Young-diagram inequalities for an SU(3) strip with three sites, six squares and one hexagon per cell

For each n ∈ ℤ, the sites aₙ, bₙ and cₙ have three states (colours), P swaps two sites, and

H = Σₙ [P(aₙ, bₙ) + P(aₙ, cₙ) + P(cₙ, aₙ₊₂) + P(aₙ, aₙ₊₁) + P(bₙ, bₙ₊₁) + P(cₙ, cₙ₊₁)].

Bound the ground-state energy per cell, e, in exact rationals.

Bounds and percentage ranges are rounded outwards (lower ends down, upper ends up), but values after ≈ are rounded to the nearest. The gap and percentages come from the printed bounds.

Averaged over n, let x = ⟨P(aₙ, bₙ)⟩, y = ⟨P(aₙ, cₙ) + P(cₙ, aₙ₊₂)⟩/2, z = ⟨P(aₙ, aₙ₊₁)⟩, u = ⟨P(bₙ, bₙ₊₁)⟩ and v = ⟨P(cₙ, cₙ₊₁)⟩, so that e = x + 2y + z + u + v. A block here is two groups of sites, with one coupling inside each and one between them. The sum P(A) of all swaps in a group equals Σ(column − row) over the boxes of its Young diagram, which has at most three rows and is written by row lengths. The swaps across are P(A; B) = P(A ∪ B) − P(A) − P(B), and α⊗β → γ gives the diagrams of A, B and A ∪ B. A block's lowest level, averaged over its images under the lattice's symmetries, is a linear inequality on the means, and a linear program combines these.

Single bonds give x ≥ −1, y ≥ −1, z ≥ −1, u ≥ −1 and v ≥ −1, so e ≥ −1 − 2 − 1 − 1 − 1 = −6. Such blocks of three gain nothing in x, y, z, u and v alone.

Blocks of four sites:
- P(c₁, b₃, c₃; a₃) is least for [21]⊗[1] → [211], at −2 − 0 = −2, so x + 2y ≥ −2 (the last optimum had −3).
- P(a₁, b₂; b₁, a₂) is least for [11]⊗[2] → [211], at −2 + 1 − 1 = −2, tied with [2]⊗[11] → [211] and [2]⊗[2] → [22], so 2x + z + u ≥ −2 (was −4).
- P(b₁, a₂, b₃; b₂) is least for [21]⊗[1] → [211], at −2 − 0 = −2, so x + 2u ≥ −2 (was −3).
- P(a₁, a₃; c₁, a₂) is least for [11]⊗[2] → [211], at −2 + 1 − 1 = −2, tied with [2]⊗[11] → [211] and [2]⊗[2] → [22], so y + z ≥ −1 (was −2).
- P(c₁, c₃; c₂, a₃) is least for [11]⊗[2] → [211], at −2 + 1 − 1 = −2, tied with [2]⊗[11] → [211] and [2]⊗[2] → [22], so y + v ≥ −1 (was −2).
Then e = (1/8)(x + 2y) + (1/4)(2x + z + u) + (3/8)(x + 2u) + (3/4)(y + z) + (y + v) ≥ −1/4 − 1/2 − 3/4 − 3/4 − 1 = −13/4 = −3.25. An optimal point is x = −1/2, y = −3/4, z = −1/4, u = −3/4, v = −1/4.

Blocks of five sites:
- P(c₁, a₂, b₃, c₃; a₃) is least for [22]⊗[1] → [221], at −2 − 0 = −2, tied with [31]⊗[1] → [311], so x + 2y + z ≥ −2 (was −9/4).
Then e = (1/5)(x + 2y + z) + (1/5)(2x + z + u) + (2/5)(x + 2u) + (3/5)(y + z) + (y + v) ≥ −2/5 − 2/5 − 4/5 − 3/5 − 1 = −16/5 = −3.2. An optimal point is x = −2/5, y = −3/5, z = −2/5, u = −4/5, v = −2/5.

Blocks of six sites:
- P(c₁, a₂, b₃, c₃, a₄; a₃) is least for [32]⊗[1] → [321], at 0 − 2 = −2, tied with [41]⊗[1] → [411], so x + 2y + 2z ≥ −2 (was −12/5).
Then e = (1/2)(x + 2y + 2z) + (1/2)(x + 2u) + (y + v) ≥ −1 − 1 − 1 = −3. An optimal point is x = 0, y = 0, z = −1, u = −1, v = −1.

All two-group blocks of up to six among nine consecutive sites (ordered a₁, b₁, c₁, a₂, …), with 18 unknowns, stay at −3.

From above, take products of antisymmetrized blocks. A swap is −1 inside one, and between blocks its mean is the chance of equal colours. Periods of 1, 2, 3 and 4 cells were searched.
- Single sites, repeated every two cells: give colour 1 to a₁, b₂, c₂ and colour 2 to b₁, c₁, a₂. Then x = 0, y = 0, z = 0, u = 0 and v = 0, so e ≤ 0.
- Pairs, repeated every two cells: antisymmetrize a₁b₁ in colours {1, 2} and a₂b₂ in colours {1, 3}; give colour 2 to c₂ and colour 3 to c₁. Then x = −1, y = 0, z = 1/4, u = 1/4 and v = 0, so e ≤ −1/2 = −0.5.
- Up to three sites, repeated every cell: antisymmetrize a₁b₁c₁ in a singlet. Then x = −1, y = (−1 + 1/3)/2 = −1/3, z = 1/3, u = 1/3 and v = 1/3, so e ≤ −2/3 ≈ −0.6667.

Numerically, weighted clusters of 9 sites certify e ≥ −2.852 (1 s for the best cluster tried), and a matrix-product state of bond dimension 32 certifies e ≤ −1.957 (5 s). The gap between the rational bounds −3 and −2/3 is 2.33, about 59% of the best upper bound's depth below the infinite-temperature energy of 2. By the numerical bounds, the rational lower bound's own error is 6 to 45% of that gap.

The matrix-product state has x = −0.159, y = −0.322, z = −0.257, u = −0.557 and v = −0.342 (uncertified).

With coupling J on the v bonds, e = x + 2y + z + u + Jv. The inequalities above give:

J | optimal x, y, z, u, v | e ≥
0 to 1 | 0, −1, 0, −1, 0 | −3
1 to 4 | 0, 0, −1, −1, −1 | −2 − J